The saturation field of the periodic Anderson model on the square lattice

Spin-½ electrons move on an infinite two-dimensional lattice. Each site i also has a second orbital, labelled i′. The bond vectors, in the lattice basis, are (1,0), (0,1). Each site has four bonds.

  H = −Σ_bonds t T_ij + Σ_sites [U₂ d_i′ + ε′ n_i′ − v T_ii′],

with T_ij = Σ_σ (c†_iσ c_jσ + h.c.), n_i = n_i↑ + n_i↓ and d_i = n_i↑ n_i↓. Here t = 1, U₂ = 8, ε′ = −4 and v = 0.75. There are n = 2 electrons per site. A field adds −ω times the total Sᶻ. What is the least ω = ω_c at which the state with all spins up is a ground state?

Bounds are rounded outwards (lower ones down, upper ones up), and Lanczos's values of Δ up. Percentages come from the printed bounds.

A lower bound on ω_c. The polarized state cannot hop, and is an eigenstate of H with energy −4 per site. If one flipped spin changes H by Δ, a dilute gas of them wins for ω < −Δ. Apply S⁻_i, summed over the cells R with phase exp(ik·R) at k = (π, π). Lanczos's recursion from this state has the diagonal elements 0, 36/137, ≈0.40374, ≈0.92701, ≈0.73639 and squared couplings 17.125, ≈22.107, ≈18.686, ≈21.464. Numbers marked ≈ are rounded from exact fractions, which the later steps use. Two vectors give Δ = 18/137 − √(324/18769 + 17.125) ≤ −4.0089, and further ones −6.0216, −6.8286 and −7.2644.
A larger basis has every configuration, up to translation, that H reaches in a few steps from a flip within one site. With 148 of them, the lowest Δ is about −0.755 at k = (0, 0), −2.914 at (0, π/2), −4.003 at (0, π), −3.813 at (π/3, π/3), −6.423 at (2π/3, 2π/3), −6.338 at (π, π/2) and −7.382 at (π, π). At k = (π, π) the proved bounds are:
steps | configurations | ω_c is at least
1 | 16 | 4.1859
2 | 44 | 6.1589
3 | 88 | 6.9786
4 | 148 | 7.3823
6 | 316 | 7.7467
9 | 688 | 7.9453
10 | 844 | 7.9787
The flip can also fall apart. A hole at k = (π, π) changes H by at most −4.0697, and a distant down electron at k = (0, 0) by at most −4.0697, so ω_c ≥ 8.1394, which is better.

An upper bound. Spread the terms of one cell of H − ωSᶻ over equivalent places in a cluster operator h. The whole is then a positive sum of symmetric copies of h, so if all spins up is lowest in each, it is an exact ground state. The table has the least ω for which this was proved, with each type of term's total shared equally and with the shares optimized. Sites are named by position, so 10 is the site at (1,0).
row | sites | bonds | equal weights | optimized | excess over 8.1394 | seconds
(a) | 00 01 | 1 | 8.140 | 8.140 | 0.0074% | 0.1
(b) | 00 01 10 | 2 | 8.622 | 8.140 | 0.0074% | 0.3
(c) | 00 01 10 11 | 4 | 8.140 | 8.140 | 0.0074% | 6
(d) | 00 01 02 11 | 3 | 9.368 | 8.140 | 0.0074% | 17

Row (a), with sites numbered from 1 as listed, has bonds 12. At ω = 8.14, take
  h = −0.75(T_11′ + T_22′)/2 − 2 T_12 + 8(d_1′ + d_2′)/2 − 4(n_1′ + n_2′)/2 − 8.14(Sᶻ_1 + Sᶻ_2)/2 − 8.14(Sᶻ_1′ + Sᶻ_2′)/2.
All spins up has −12.14. With Sᶻ lower by ½, 1, 3/2, … the lowest levels exceed that by about 0.0002, <0.00001, 3.58, 4.07, 7.65, 8.14, 12.21, 16.28. So ω_c ≤ 8.14.

Once optimized, all rows tie. Result: 8.1394 ≤ ω_c ≤ 8.14. So no larger complex can lie more than 0.0006 per flip below the best of the trial states. The upper bound comes from row (a), as worked above.